A quantum dot of twelve unit cubes in two layers

Layer 1:
· A B C D
E F G H I

Layer 2:
· · · · ·
J K L · ·

Layers are stacked along z, with x to the right and y up the page. Bound the lowest eigenvalue λ of the continuum −∇² in the union of A to L, with ψ = 0 on its surface. How is the kinetic energy shared between the directions?

Bounds, including the ranges in percent, are rounded outwards (lower ones down, upper ones up). Gaps and those ranges come from the printed bounds.

Enlarging the dot lowers λ, so the enclosing 5×2×2 box gives λ ≥ π²(1/25 + 1/4 + 1/4) ≥ 5.329. The ball of the same volume 12, with a radius just under 1.4203, lies lower too (Faber–Krahn), so λ ≥ π²/1.4203² ≥ 4.892. Along a wall-to-wall chord of length ℓ, the kinetic energy is at least π²/ℓ² per unit probability. Summed over the axis-parallel chords through a point, 1/ℓ² is 1/25 + 1/4 + 1/4 = 27/50 in F and G; 1/25 + 1/4 + 1 = 129/100 in E, H and I; 1/16 + 1/4 + 1 = 21/16 in A, B, C and D; 1/9 + 1/4 + 1 = 49/36 in J, K and L. So λ ≥ 27π²/50 ≥ 5.329.

A plane section, which costs at least its own lowest level (certified separately), can replace two of the chords. Each cube then pays for its section and for the chord normal to it.

normal | sections and their lower bounds | a cheapest cube | λ ≥
x | AFK, BGL 9.58; CH, DI, EJ 12.33 | F: 9.58 + π²/25 | 9.97
y | EFGHIJKL 3.49; ABCD 10.48 | F: 3.49 + π²/4 | 5.95
z | ABCDEFGHI 3.05; JKL 10.96 | E: 3.05 + π²/4 | 5.51

The inscribed 4×2×1 box ABCDFGHI gives λ ≤ 21π²/16 ≤ 12.96. A better trial state mixes the normalized ground states of three boxes, each extended by zero: u₁ on ABCDFGHI (4×2×1, level 12.96), u₂ on EFGJKL (3×1×2, level 13.44) and u₃ on EFGHI (5×1×1, level 20.14). Where they overlap, (∫uᵢuⱼ, ∫∇uᵢ·∇uⱼ) is (0.159, 0.742) for u₁u₂; (0.559, 7.10) for u₁u₃; (0.440, 5.59) for u₂u₃. These are rounded to the safe side, and ψ = 10u₁ + 8u₂ − u₃ has ∫ψ² ≥ 172.22 and ∫|∇ψ|² ≤ 2063.58, so λ ≤ 11.99.

Hersch's method gives each shared face its own number p, and adds p∫ψ² over that face to the energy on one side and −p∫ψ² on the other, which changes nothing in total. Each cube then separates into intervals with these Robin coefficients at their ends (∞ at walls), and λ is at least the lowest cube's level. The table gives each interval's two coefficients and its ground state, with rounded constants and coordinates measured within the cube, and adds up the exact levels, each rounded down.

cube | x ends: ground state | y | z | level ≥
A | (∞, 0): sin(πx/2) | (−1.6, ∞): sinh(1.43(1−y)) | (∞, ∞): sin(πz) | 2.46 − 2.04 + 9.86 = 10.28
B | (0, 1.1): cos(0.890x) | (−1.1, ∞): sinh(0.553(1−y)) | (∞, ∞): sin(πz) | 0.79 − 0.31 + 9.86 = 10.34
C | (−1.1, 1.6): sinh(1.04(1−x) + 0.78) | (−0.4, ∞): sin(1.26(1−y)) | (∞, ∞): sin(πz) | −1.10 + 1.59 + 9.86 = 10.35
D | (−1.6, ∞): sinh(1.43(1−x)) | (0.1, ∞): sin(1.63(1−y)) | (∞, ∞): sin(πz) | −2.04 + 2.66 + 9.86 = 10.48
E | (∞, −1.8): sinh(1.68x) | (∞, ∞): sin(πy) | (∞, 0.5): sin(1.84z) | −2.82 + 9.86 + 3.37 = 10.41
F | (1.8, 0): cos(1.04(1−x)) | (∞, 1.6): sin(2.20y) | (∞, 1.1): sin(2.06z) | 1.09 + 4.83 + 4.24 = 10.16
G | (0, 1.7): cos(1.03x) | (∞, 1.1): sin(2.06y) | (∞, 1.6): sin(2.20z) | 1.05 + 4.24 + 4.83 = 10.12
H | (−1.7, 1.5): cosh(1.71(1−x) + 1.4) | (∞, 0.4): sin(1.79y) | (∞, ∞): sin(πz) | −2.92 + 3.20 + 9.86 = 10.14
I | (−1.5, ∞): sinh(1.29(1−x)) | (∞, −0.1): sin(1.50y) | (∞, ∞): sin(πz) | −1.66 + 2.26 + 9.86 = 10.46
J | (∞, −1.3): sinh(0.978x) | (∞, ∞): sin(πy) | (−0.5, ∞): sin(1.17(1−z)) | −0.96 + 9.86 + 1.35 = 10.25
K | (1.3, −0.1): cos(0.868x − 0.98) | (∞, ∞): sin(πy) | (−1.1, ∞): sinh(0.553(1−z)) | 0.75 + 9.86 − 0.31 = 10.30
L | (0.1, ∞): sin(1.63(1−x)) | (∞, ∞): sin(πy) | (−1.6, ∞): sinh(1.43(1−z)) | 2.66 + 9.86 − 2.04 = 10.48

Hence λ ≥ 10.12, set by G, which beats the planes' 9.97. Subdividing tightens this. Each row below uses the optimal p on its grid for the lower bound, and Rayleigh–Ritz with piecewise triquadratic functions for the upper one. Graded parts grow as 1:3:5 from both ends.

parts per side | numbers p | functions | lower | upper | gap/upper | time
1 | 16 | 33 | 10.24 | 11.30 | 9.4% | 10 ms
2 equal | 208 | 483 | 10.48 | 11.13 | 5.8% | 40 ms
4 equal | 1984 | 4935 | 10.74 | 11.05 | 2.8% | 0.5 s
4 graded | 1984 | 4935 | 10.82 | 11.03 | 1.9% | 0.5 s
6 graded | 7056 | 17963 | 10.90 | 11.02 | 1.1% | 4.6 s

Let T be the ground state's kinetic energy along one axis. Multiplying that term by t is the same as dividing lengths along the axis by √t, and the new level is at most 11.02 + (t − 1)T.

axis | t | lower | upper | hence
x | 0.64 | 10.43 | 10.65 | T ≤ 1.64
x | 1.44 | 11.22 | 11.43 | T ≥ 0.454
y | 0.64 | 8.75 | 8.90 | T ≤ 6.31
y | 1.44 | 12.59 | 12.81 | T ≥ 3.56
z | 0.64 | 8.61 | 8.75 | T ≤ 6.70
z | 1.44 | 12.66 | 12.89 | T ≥ 3.72

With 10.90 ≤ λ ≤ 11.02, T is 4% to 16% of λ along x (the best trial state has 9.0%), 32% to 58% of λ along y (the best trial state has 44.2%) and 33% to 62% of λ along z (the best trial state has 46.8%).